Heat-bath dynamics of sequences of 3 letters with forbidden neighbours

Each site of an infinite chain holds one of a, b, c. There may be no string bb, ca or cc. A configuration's weight has a factor 2 for each a. At rate 1 each site is redrawn given all the others. Bound the generator's gap Δ in equilibrium.

All bounds are rounded outwards (lower ones down, upper ones up). The percentage width comes from the printed bounds, as does the percentage after “at least”, which is rounded down.

Minus the generator is H = Σhᵢ, with projectors hᵢ = 1 − (conditional average over site i). In each context, with a dot for that site, the odds of a:b:c are
2:1:0 in a·a a·c
2:0:1 in a·b b·b
Elsewhere its value is forced.
The moves connect all fillings of 3 or more sites, so only constants are invariant.

On 2 free sites (in parentheses) between fixed ones, the nonzero blocks of H are
a(aa,ab,ba,cb)a (and 1 more with this spectrum): [[2,−1,−1,0], [−2,3,0,−1], [−2,0,2,0], [0,−2,0,2]]/3, characteristic polynomial x(x − 1)(3x² − 6x + 2), eigenvalues 0, (3 − √3)/3, 1, (3 + √3)/3
a(aa,ac,ba,bc)b: [[2,−1,−1,0], [−2,3,0,−1], [−2,0,3,−1], [0,−2,−2,4]]/3, eigenvalues 0, 1 (×2), 2
b(aa,ab,cb)a (and 1 more with this spectrum): [[1,−1,0], [−2,3,−1], [0,−2,2]]/3, characteristic polynomial x(9x² − 18x + 7), eigenvalues 0, (3 − √2)/3, (3 + √2)/3
b(aa,ac)b (and 1 more with this spectrum): [[1,−1], [−2,2]]/3, eigenvalues 0, 1

A short certificate, checked exactly, is M = {h₁,h₂} + ΣᵢΣ_P aᵢ(P) Pᵢ ≥ 0, where h = ΣP, with one projector P for each context:
context | a₁, a₂ | 1 − Σa
a·a | 0.4, 0.53 | 0.07
a·b | 0.9, 0.03 | 0.07
a·c | −0.2, 1.13 | 0.07
b·b | 0.6, 0.33 | 0.07
The anticommutators have total weight 1 at distance 1, as in H², and farther terms commute and have products ≥ 0. So the translates of M add up to at most H² − 0.07H, and Δ ≥ 0.07.

The transfer matrix on a, b, c is [[2,1,1], [2,0,1], [0,1,0]]. From (x + 1)x(x − 3) = 0 its top eigenvalue is 3, with left vector (2, 1, 1) and right (4, 3, 1). So P(aa) = 4/9, P(ab) = 1/6, P(ac) = 1/18, P(ba) = 2/9, P(bc) = 1/36, P(cb) = 1/12.

Upper bounds. A test function Σₓe^(ikx)uₓ gives Δ ≤ f/S, its Dirichlet form over its variance, per site. Below, [w] is 1 where the string w occurs and 0 elsewhere. For u = [b] − [c] at k = π, f sums probability × rate × |change|² over one direction of each move that contributes: (c→a) 1/12 × 2/3 × 1; a(b→a) 1/6 × 2/3 × 1. S is the Fourier sum of the covariances at all distances. The best few distinct bounds from each length of string, with k the best multiple of π/2 or π/3 for each u:
u | mean | covariance at distance 0, 1, … | k | S | f | Δ ≤
[b] | 1/4 | 3/16, −1/16, 1/48 | π | 3/8 | 1/9 | 8/27
[c] | 1/12 | 11/144, −1/144, 1/432 | π | 7/72 | 1/18 | 4/7
[a] − [b] | 5/12 | 107/144, −17/144, 17/432 | π | 79/72 | 1/2 | 36/79
[b] − [c] | 1/6 | 11/36, −5/36, 5/108 | π | 13/18 | 1/6 | 3/13
[ba] | 2/9 | 14/81, −4/81, 0 | π | 22/81 | 19/162 | 19/44
[cb] | 1/12 | 11/144, −1/144, 1/432 | π | 7/72 | 1/18 | 4/7
[baa] | 4/27 | 92/729, −16/729, −16/729 | π | 92/729 | 52/729 | 13/23
[cba] | 2/27 | 50/729, −4/729, −4/729 | π | 50/729 | 65/1458 | 13/20
Optimizing u on 2, 3, 4, 5, 6 sites (3, 6, 12, 24, 48 parameters, 0.04 s) gives Δ ≤ 0.2287, 0.22375, 0.223346, 0.223335, 0.223335 at k = π.

Lower bounds. Let εₘ be the least nonzero level of m consecutive terms with the worst fixed boundary. Terms more than 1 apart commute, so their products are ≥ 0, and ‖h‖ ≤ 1. Squaring the block and adding its translates, as Knabe did, then gives Δ ≥ (mεₘ − 1)/(m − 1). Gosset and Mozgunov's weights j(m + 1 − j) on the terms give (75/77)(ε₈ − 1/15) at m = 8. More flexibly, a semidefinite program makes Σᵢⱼhᵢhⱼ/(m − |i − j|) − γΣhᵢ/m + Y⊗1 − 1⊗Y ≥ 0 on the block, where Y acts on the excited states of m − 1 terms, within each class of strings that they connect. Over all translates Y cancels and only distant products are missing, so H² ≥ γH and Δ ≥ γ.
m | largest matrix | εₘ ≥ | that boundary | Knabe | Gosset–Mozgunov | unknowns in Y | γ | seconds
2 | 4 | 0.4226 | a…a | none | none | 4 | 0.0893 | 0.03
3 | 8 | 0.3165 | a…a | none | 0.0229 | 26 | 0.212 | 0.06
4 | 16 | 0.2826 | a…a | 0.0434 | 0.0983 | 126 | 0.22300 | 0.08
5 | 32 | 0.2644 | a…a | 0.0805 | 0.132 | 550 | 0.223318 | 0.1
6 | 64 | 0.2536 | a…a | 0.104 | 0.151 | – | not run | 0.01
7 | 128 | 0.2466 | a…a | 0.121 | 0.163 | – | not run | 0.03
8 | 256 | 0.2417 | a…a | 0.133 | 0.170 | – | not run | 0.1

What mattered at m = 5. Each version of that inequality is limited by a worst block state (uncertified), whose products at distance 0, 1, … add up to about the best γ, in units of its energy. With Y = 0 it has 8, 23, 32, 27, 10% of its energy on successive terms (averaged over degenerate states), whereas Y forces equal shares.
version | % of its energy in the leading contexts | products by distance | γ
Y = 0 | a·a: 64, a·b: 22, a·c: 8, b·b: 6 | 1.0000, −0.9319, 0.0175, 0.0013, ≈0 | 0.0868
no products beyond distance 1 | a·a: 74, a·b: 19, b·b: 5, a·c: 2 | 1.000, −0.818 | 0.182
full | a·a: 69, a·b: 20, b·b: 7, a·c: 4 | 1.000, −0.794, 0.016, 0.002, ≈0 | 0.223318

So 0.223318 ≤ Δ ≤ 0.223335, a width of 0.0076% of the upper bound. The level ε₈ exceeds Δ by at least 8.2%.